Is there a gap in a chain of 3 species with biased exchange?

Each site of an infinite chain has the states |0⟩, |1⟩, |2⟩, and H = Σhᵢ, where hᵢ acts on 2 consecutive sites as 2P₁ + 2P₂ + (1/2)P₃, with orthogonal projectors on
P₁: |02⟩ − 4|20⟩
P₂: |12⟩ − 4|21⟩
P₃: |22⟩
Bound Δ, the infimum of the positive spectrum over all finite defects and domain walls between zero-energy states.

All bounds are rounded outwards (lower ones down, upper ones up). The percentage after “at least” comes from the printed bounds, and is rounded down.

The moves conserve the counts N(1) and N(2). Up to period 3, the repeating patterns on which no term acts are 0, 1, 01, 001 and 011.

Upper bounds. H maps a finite defect in such patterns only to other shapes and positions of it, and any positive level among these is at least Δ (z is the Bloch phase per step, tried at ±1). A search of hundreds of defects for low levels gave this example:
- …000 2 000… only hops, in steps of 1. On it 17H = 34 − 8z − 8z⁻¹. At z = 1 this is 18/17.

On 3 sites, h₁+h₂ splits the strings on which it acts into connected classes:
002 020 200 (and 3 more with this spectrum): [[2,−8,0], [−8,34,−8], [0,−8,32]]/17, eigenvalues 0, 26/17, 42/17
022 202 220 (and 1 more with this spectrum): [[21,−16,0], [−16,68,−16], [0,−16,81]]/34, characteristic polynomial 1156x³ − 5780x² + 8125x − 2634, eigenvalues 0.462, 1.80, 2.73
222: 1

On 4 sites, h₁+h₂+h₃ has these lowest classes:
0022 0202 0220 2002 2020 2200 (and 3 more with this spectrum): [[21,−16,0,0,0,0], [−16,72,−16,−16,0,0], [0,−16,85,0,−16,0], [0,−16,0,68,−16,0], [0,0,−16,−16,132,−16], [0,0,0,0,−16,81]]/34, characteristic polynomial (578x² − 3757x + 5524)(1156x⁴ − 8092x³ + 19429x² − 18116x + 4948), eigenvalues 0.458, 1.47, 2.25, 2.25, …
0222 2022 2202 2220 (and 1 more with this spectrum): [[38,−16,0,0], [−16,85,−16,0], [0,−16,85,−16], [0,0,−16,98]]/34, characteristic polynomial 1156x⁴ − 10404x³ + 33301x² − 44192x + 19947, eigenvalues 0.958, 1.97, 2.75, 3.32

Lower bounds. Let εₘ be the least nonzero level of m consecutive terms with open ends. Terms more than 1 apart commute, so their products are ≥ 0, and ‖h‖ ≤ 2. Squaring the block and adding its translates, as Knabe did, then gives Δ ≥ (mεₘ − 2)/(m − 1). Gosset and Mozgunov's weights j(m + 1 − j) on the terms give (ε₇ − 1/6) at m = 7. A semidefinite program also finds a γ for which H² − γH splits into positive m-term pieces and positive distant products, so Δ ≥ γ.
m | largest matrix | εₘ ≥ | in the class of | Knabe | Gosset–Mozgunov | unknowns in the program | γ | seconds
2 | 3 | 0.4619 | 022 | none | none | 3 | 1.05882 | 0.02
3 | 6 | 0.4579 | 0022 | none | none | – | not run | <0.01
4 | 10 | 0.4575 | 00022 | none | 0.0684 | – | not run | <0.01
5 | 20 | 0.4574 | 000022 | 0.0717 | 0.187 | – | not run | 0.01
6 | 35 | 0.4574 | 0000022 | 0.148 | 0.252 | – | not run | 0.02
7 | 70 | 0.4574 | 00000022 | 0.2003 | 0.290 | – | not run | 0.08

A short certificate, checked exactly, is M = {h₁,h₂} + ΣᵢΣ_P aᵢ(P) g(P) Pᵢ ≥ 0, where h = Σg(P) P:
projector | g | a₁, a₂ | g − Σa
P₁, P₂ | 2 | 8/17, 8/17 | 18/17
P₃ | 1/2 | −3/2, 16/17 | 18/17
The anticommutators have total weight 1 at distance 1, as in H², and farther terms commute and have products ≥ 0. So the translates of M add up to at most H² − (18/17)H, and Δ ≥ 18/17. On each class of connected states on which a term acts, M is
002 020 200 (and 3 more with this spectrum): [[16,−80,64], [−80,400,−320], [64,−320,256]]/289, eigenvalues 0 (×2), 672/289
022 202 220 (and 1 more with this spectrum): [[744,−592,256], [−592,1600,−1552], [256,−1552,2333]]/1156, eigenvalues 0.151, 0.718, 3.18
222: 15/68

The certificate meets the defect's level, so Δ = 18/17 exactly. The level ε₇ ≤ 0.4575, with ≈0, ≈0, ≈0, ≈0, <1, 4, 96% of its energy on successive terms (averaged over its degenerate states), lies at least 56% below Δ: the ends put it inside the bulk gap.